Klein–Gordon levels of a spinless particle in the tanh-regularized Coulomb potential, from both sides

In the continuum in two dimensions (ħ = c = 1, unit mass), (E − V)²ψ = (1 − ∇²)ψ with V = −1.5 tanh(0.2r)/r. Bound the lowest positive E for m = 0, |m| = 1 and |m| = 2. Errors are relative to the binding energy 1 − E.

Bounds are rounded outwards (lower ones down, upper ones up). Errors come from the printed numbers.

In each sector, and for any φ(r), completing a square gives 1 − ∇² ≥ M = 1 + φ′ + (2|m| + 1)φ/r − φ². A solution needs (E − V)² ≥ M somewhere, and V ≤ 0, so E ≥ inf L with L = V + √M. From above, a trial energy E < 1 is at or above the level once ⟨(E − V)²⟩ ≥ 1 + ⟨p²⟩ in some state, so any reduced radial function u gives E ≤ ⟨V⟩ + √(1 + ⟨p²⟩ − ⟨V²⟩ + ⟨V⟩²). From a simple start, and with coefficients from convex optimization, each step adds the term that does best and can be rounded and proved in interval arithmetic, with near ties going to the shorter formula. A few of the others, picked by rank, are compared with it, using unrounded and uncertified optima. The tables give L at a few radii, the lower bound's error, and the time to round and prove it. Errors are measured from the middle of a validated node count's interval.

Take m = 0.
1. With φ = 0.2, M = 0.2/r + 0.96 and L ≥ 0.742, tightest at r ≈ 2.4.
2. Adding r/(100 + r²) removes 95% of the error. That gain would be 90% as large with e^(−0.2r) and 34% with r/(1 + r). The constant drops out. With φ = 7.7r/(100 + r²), M = 1 + 15.4/(100 + r²) − 74.69r²/(100 + r²)² and L ≥ 0.7727, tightest at r ≈ 3.9.
3. Adding r/√(100 + r²) removes 78% of the error. That gain would be 51% as large with r/(25 + r²) and under 1% with e^(−2r). With φ = 5r/(100 + r²) + 0.2672r/√(100 + r²), M = 1 + 0.5344/√(100 + r²) + 10/(100 + r²) − 0.07139584r²/(100 + r²) − 2.9392r²/(100 + r²)^(3/2) − 35r²/(100 + r²)² and L ≥ 0.77398, tightest at r ≈ 0 and 4.9.
4. Adding r/√(25 + r²) removes 85% of the error. That gain would be 95% as large with r/(25 + r²) and 30% with 1/(10 + r). With φ = 2.5r/(100 + r²) + 0.404r/√(100 + r²) + 0.05886r/√(25 + r²), φ′ + φ/r = 500/(100 + r²)² + 0.404(200 + r²)/(100 + r²)^(3/2) + 0.05886(50 + r²)/(25 + r²)^(3/2) and L ≥ 0.774294, tightest at r ≈ 2.4 and 6.5.
A node count gives 0.77434819 < E < 0.77434821.
step | L(0.4) | L(1.5) | L(3.2) | L(5.4) | L(9) | error | time
1 | 0.909 | 0.754 | 0.746 | 0.778 | 0.833 | 14% | 20 ms
2 | 0.7742 | 0.7738 | 0.7729 | 0.7740 | 0.7911 | 0.73% | 60 ms
3 | 0.77400 | 0.77412 | 0.77419 | 0.77403 | 0.77960 | 0.16% | 0.1 s
4 | 0.774396 | 0.774325 | 0.774314 | 0.774331 | 0.774942 | 0.024% | 0.2 s
u = √r e^(−0.26r) has ⟨p²⟩ = 0.0676, ⟨V⟩ ≈ −0.25025 and ⟨V²⟩ ≈ 0.06470, so the root is about 1.03224 and E ≤ 0.7820 (3.4%). u = √r e^(−0.609√(r² + 64)) has ⟨p²⟩ ≈ 0.06353117, ⟨V⟩ ≈ −0.25635152 and ⟨V²⟩ ≈ 0.06690278, so the root is about 1.03070097 and E ≤ 0.7743495 (0.00058%). The Schrödinger level, near 0.77541 with its rest mass, is too high by about 0.47%.

Take |m| = 1.
1. With φ = 0.3, M = 0.9/r + 0.91 and L ≥ 0.814, tightest at r ≈ 4.5.
2. Adding r/(4 + r²) removes 87% of the error. That gain would be 99% as large with e^(−0.2r). With φ = 0.553 − 1.44r/(4 + r²), M = 1.659/r + 0.694191 − 5.76/(4 + r²) + 1.59264r/(4 + r²) + 0.8064r²/(4 + r²)² and L ≥ 0.8324, tightest at r ≈ 2.3 and 5.5.
3. Adding e^(−0.2r) removes 80% of the error. That gain would be 51% as large with r e^(−0.05r). With φ = 0.514 − 0.2r/(4 + r²) − 14e^(−0.2r)/29, M = 1.542/r + 0.735804 − 42e^(−0.2r)/(29r) + 2149e^(−0.2r)/3625 − 196e^(−0.4r)/841 − 0.8/(4 + r²) + 0.2056r/(4 + r²) − 28r e^(−0.2r)/(145(4 + r²)) + 0.36r²/(4 + r²)² and L ≥ 0.83451, tightest at r ≈ 1.4 and 6.3.
A node count gives 0.83505205 < E < 0.83505207.
step | L(2) | L(3.4) | L(5.5) | L(8.1) | L(10) | error | time
1 | 0.881 | 0.823 | 0.818 | 0.839 | 0.855 | 13% | 20 ms
2 | 0.8341 | 0.8338 | 0.8325 | 0.8350 | 0.8379 | 1.6% | 0.1 s
3 | 0.83558 | 0.83602 | 0.83460 | 0.83468 | 0.83481 | 0.33% | 0.2 s
u = r^(3/2) e^(−0.32r) has ⟨p²⟩ = 64/625 = 0.1024, ⟨V⟩ ≈ −0.20947 and ⟨V²⟩ ≈ 0.04636, so the root is about 1.04877 and E ≤ 0.8393 (2.6%). u = r^(3/2) e^(−0.558√(r² + 64)) has ⟨p²⟩ ≈ 0.10406289, ⟨V⟩ ≈ −0.21488920 and ⟨V²⟩ ≈ 0.04784765, so the root is about 1.04994886 and E ≤ 0.8350597 (0.0046%).

Take |m| = 2. As V ≥ −1.5/r, N = ½ + √(4 − 2.25) ≈ 1.82288 gives E ≥ N/√(N² + 2.25) ≥ 0.772 (95%).
1. With φ = 0.36, M = 1.8/r + 0.8704 and L ≥ 0.872, tightest at r ≈ 6.8.
2. Adding e^(−0.2r) removes 93% of the error. That gain would be 93% as large with r e^(−0.5r). With φ = 0.45 − 0.45e^(−0.2r), M = 2.25/r + 0.7975 − 2.25e^(−0.2r)/r + 0.495e^(−0.2r) − 0.2025e^(−0.4r) and L ≥ 0.88238, tightest at r ≈ 7.0 and 16.
3. Adding r e^(−0.5r) removes 90% of the error. That gain would be 79% as large with r/(5 + r). With φ = 0.443 − 0.387e^(−0.2r) − 0.063r e^(−0.5r), M = 2.215/r + 0.803751 − 1.935e^(−0.2r)/r + 0.420282e^(−0.2r) − 0.149769e^(−0.4r) − 0.378e^(−0.5r) + 0.087318r e^(−0.5r) − 0.048762r e^(−0.7r) − 0.003969r²e^(−r) and L ≥ 0.883049, tightest at r ≈ 5.4 and 10.
A node count gives 0.8831271 < E < 0.8831272.
step | L(3) | L(5.3) | L(7.8) | L(11) | L(20) | error | time
1 | 0.944 | 0.878 | 0.873 | 0.884 | 0.905 | 9.5% | 20 ms
2 | 0.89189 | 0.88315 | 0.88246 | 0.88269 | 0.88262 | 0.64% | 70 ms
3 | 0.883891 | 0.883050 | 0.883069 | 0.883056 | 0.88444 | 0.067% | 0.1 s
u = r^(5/2) e^(−0.34r) has ⟨p²⟩ = 0.1156, ⟨V⟩ ≈ −0.17013 and ⟨V²⟩ ≈ 0.03119, so the root is about 1.05516 and E ≤ 0.8851 (1.7%). u = r^(5/2) e^(−0.5√(r² + 64)) has ⟨p²⟩ ≈ 0.1221680, ⟨V⟩ ≈ −0.1753936 and ⟨V²⟩ ≈ 0.0324153, so the root is about 1.0585441 and E ≤ 0.883151 (0.020%).

Without the node counts, the best bounds above put the steps from one of these levels to the next between 0.06016 and 0.06077, and between 0.04798 and 0.04865.